Stability against breakup of charges (−1, −1, −1, +3) of masses (1.5, 1.5, 1.5, 1) in a plane

Four point charges move in a continuous plane, with H = Σ pᵢ²/2mᵢ + Σᵢ<ⱼ qᵢqⱼ/rᵢⱼ and ħ = 1. Particles 1 to 4 have charges −1, −1, −1, +3 and masses 1.5, 1.5, 1.5, 1. E is the bottom of the spectrum, at zero total momentum. No exclusion principle is imposed, as if identical particles were bosons or all had different internal states. Labels such as 14 name groups of particles. Is there a bound state, and by how much?

All bounds are rounded outwards (lower ones down, upper ones up). Percentages come from the printed numbers and, except the first trial function's, are rounded down.

By the HVZ theorem the continuum starts at the lowest breakup into two fragments. A trial energy proves binding only against lower bounds on those. A fragment with no attraction counts as 0, and a pair with attraction −g/r and ν = 1/mᵢ + 1/mⱼ has −2g²/ν. Triples are bounded below by a verified local energy (Barta) or by their pairs. Upper bounds come from Gaussians or from their own breakups. Rounded outwards:
14, 24, 34: g = 3, ν = 5/3, energy −10.8
124, 134, 234: [−18.5315, −18.4835], at least 71% below its pair 14

The breakups, up to symmetry, are:
fragments | their charges | energy
124 + 3 | +1, −1 | [−18.5315, −18.4835]
12 + 34 | −2, +2 | −10.8
123 + 4 | −3, +3 | 0
The lowest is 124 + 3. If the lowest breakup has oppositely charged fragments, their 1/r tail binds them. Here every breakup is of that type. So the system is bound whatever a trial function gives.

A first trial function is exp(−Σ aᵢⱼrᵢⱼ²), with a₁₄ = a₂₄ = a₃₄ = 3.0 and the rest zero. Its kinetic energy is Σaν ≈ (3 × 3.0 × 5/3) ≈ 15.00. Each ⟨1/r⟩ is √(2π/Ω), where Ω is the pair's resistance in a network of conductances aᵢⱼ: Ω₁₂ = Ω₁₃ = Ω₂₃ = 0.6667, Ω₁₄ = Ω₂₄ = Ω₃₄ = 0.3333. The potential energy is 3 × 3.070 − 9 × 4.342 ≈ −29.87. The total, about −14.87, is 20% short of −18.5315.

Sums of such Gaussians, symmetrized and with every aᵢⱼ locally optimized as a random search adds terms, under a growing cap on their widths, give in ball arithmetic the upper bounds U. Margins are relative, and rounded down.
Gaussians | U | margin below −18.5315 | below −18.4835 (no proof) | seconds
1 | −19.51 | 5.28% | 5.55% | 0.02
3 | −22.37 | 20.7% | 21.0% | 0.08
8 | −22.71 | 22.5% | 22.8% | 0.3
20 | −22.7652 | 22.8% | 23.1% | 1.2
60 | −22.7726 | 22.8% | 23.2% | 3.2
200 | −22.7729 | 22.8% | 23.2% | 13

U first passes −18.5315 with one Gaussian. The system is bound, by at least 4.24. A separate splitting of H into triples gives E ≥ −23.766, so the binding energy is at most 5.29.

In the last trial state (⟨1/r⟩ is rounded so as to raise the energy, and ⟨r⟩ is uncertified):
pairs | qᵢqⱼ | ⟨1/r⟩ | ⟨r⟩ | ⟨r⟩ of the pair alone
12, 13, 23 | +1 | 3.7027 | 0.447 | –
14, 24, 34 | −3 | 6.2948 | 0.329 | 0.278